Consistent marginals for the spin-½ Heisenberg J₁–J₂ chain

Each site n ∈ ℤ has a spin Sₙ of length ½ (ħ = 1), and

H = Σₙ [Sₙ·Sₙ₊₁ + Sₙ·Sₙ₊₂].

Bound the ground-state energy per site, e, by requiring a cluster's density matrix to look translation invariant.

Gaps and percentages come from the printed, rounded numbers, unless stated otherwise.

On S₁…S₇, sharing each term equally among its copies gives

K = (1/6) (S₁·S₂ + S₂·S₃ + S₃·S₄ + S₄·S₅ + S₅·S₆ + S₆·S₇) + (1/5) (S₁·S₃ + S₂·S₄ + S₃·S₅ + S₄·S₆ + S₅·S₇),

whose translates add up to H. The sectors of K begin at −0.548403 for total spin ½ (14 multiplets), −0.372 for 3/2 (14), −0.012 for 5/2 (6) and 0.5 for 7/2 (1). So e ≥ −0.5485 (bounds are verified and rounded outwards). Averaged over translations, the true state has the same reduced density matrix (marginal) on S₁…S₆ and S₂…S₇, and minimizing ⟨K⟩ under that condition raises the bound to −0.5161. To see what matters, each row below requires one more operator to have the same mean on all its copies in the cluster. Each was picked for its gain and simplicity, from up to 13 tried at that step.

operator | copies' means in the previous optimal density matrix | e ≥ | part of the full gain so far | lost if only this row is dropped (from unrounded values)
Sₙ·Sₙ₊₁ | −0.17, 0.12, −0.15, −0.15, 0.12, −0.17 | −0.5341 | 44% | 35%
Sₙ·Sₙ₊₂ | −0.58, −0.47, −0.30, −0.47, −0.58 | −0.5199 | 88% | 29%
(Sₙ·Sₙ₊₄)(Sₙ₊₁·Sₙ₊₂) | 0.006, 0.004, −0.001 | −0.5197 | 89% | 3%
Sₙ·Sₙ₊₄ | 0.207, 0.193, 0.200 | −0.51881 | 92% | 3%

The multipliers of these conditions add terms that cancel between translates. Rounded, they give the certificate

K′ = 0.12 S₁·S₂ + 0.2 S₂·S₃ + 0.18 S₃·S₄ + 0.22 S₄·S₅ + 0.2 S₅·S₆ + 0.08 S₆·S₇ + 0.28 S₁·S₃ + 0.04 S₂·S₄ + 0.46 S₃·S₅ + 0.04 S₄·S₆ + 0.18 S₅·S₇ + 0.24 (S₁·S₅)(S₂·S₃) + 0.02 (S₂·S₆)(S₃·S₄) − 0.26 (S₃·S₇)(S₄·S₅) + 0.16 S₁·S₅ − 0.14 S₂·S₆ − 0.02 S₃·S₇.

The sectors of K′ begin at −0.5194 for total spin ½, −0.497 for 3/2, −0.339 for 5/2 and 0.5 for 7/2. So e ≥ −0.5194. The last row's −0.51881 uses the multipliers before rounding, and the full −0.5161 uses all the conditions, in separate certificates.

Matrix-product states of bond dimension χ give e ≤ −0.400 (χ = 2), −0.468 (χ = 4), −0.484 (χ = 8), −0.485 (χ = 16) and −0.486 (χ = 32). The best product state found has −0.281, so the correlation energy is about 0.205. The table's three lower bounds impose no condition, equal means for the terms of H, and equal marginals. The gap from the third to −0.486 is given relative to the correlation energy.

cluster | states | no condition | terms of H | marginals | gap | time
S₁S₂S₃ | 8 | −0.75 | −0.75 | −0.75 | 129% | 0.04 s
S₁…S₄ | 16 | −0.789 | −0.75 | −0.75 | 129% | 0.03 s
S₁…S₅ | 32 | −0.618 | −0.539 | −0.539 | 26% | 0.06 s
S₁…S₆ | 64 | −0.626 | −0.535 | −0.533 | 23% | 0.08 s
S₁…S₇ | 128 | −0.5485 | −0.5199 | −0.5161 | 15% | 0.1 s
S₁…S₈ | 256 | −0.587 | −0.5188 | −0.5161 | 15% | 0.1 s
S₁…S₉ | 512 | −0.546 | −0.507 | −0.502 | 7.8% | 0.4 s
S₁…S₁₀ | 1024 | −0.561 | −0.505 | −0.502 | 7.8% | 4 s

Hence −0.502 ≤ e ≤ −0.486. The lower bound comes from the marginals on S₁…S₉, by a separate certificate that is not printed. On S₁…S₁₀, operators outside H close 16% of the gap left at −0.505.

uncertified mean | optimum on 7 spins | on 10 | trial state
Sₙ·Sₙ₊₁ | −0.045 | −0.155 | −0.129
Sₙ·Sₙ₊₂ | −0.471 | −0.346 | −0.357
(Sₙ·Sₙ₊₄)(Sₙ₊₁·Sₙ₊₂) | −0.006 | 0.044 | 0.018
Sₙ·Sₙ₊₄ | 0.227 | 0.051 | 0.104

The optimum has entropy 1.00 bits on S₁…S₇ but 1.99 on S₁…S₆, a drop that no translation-invariant state can have. On S₁…S₁₀ the drop is 1.0 bits.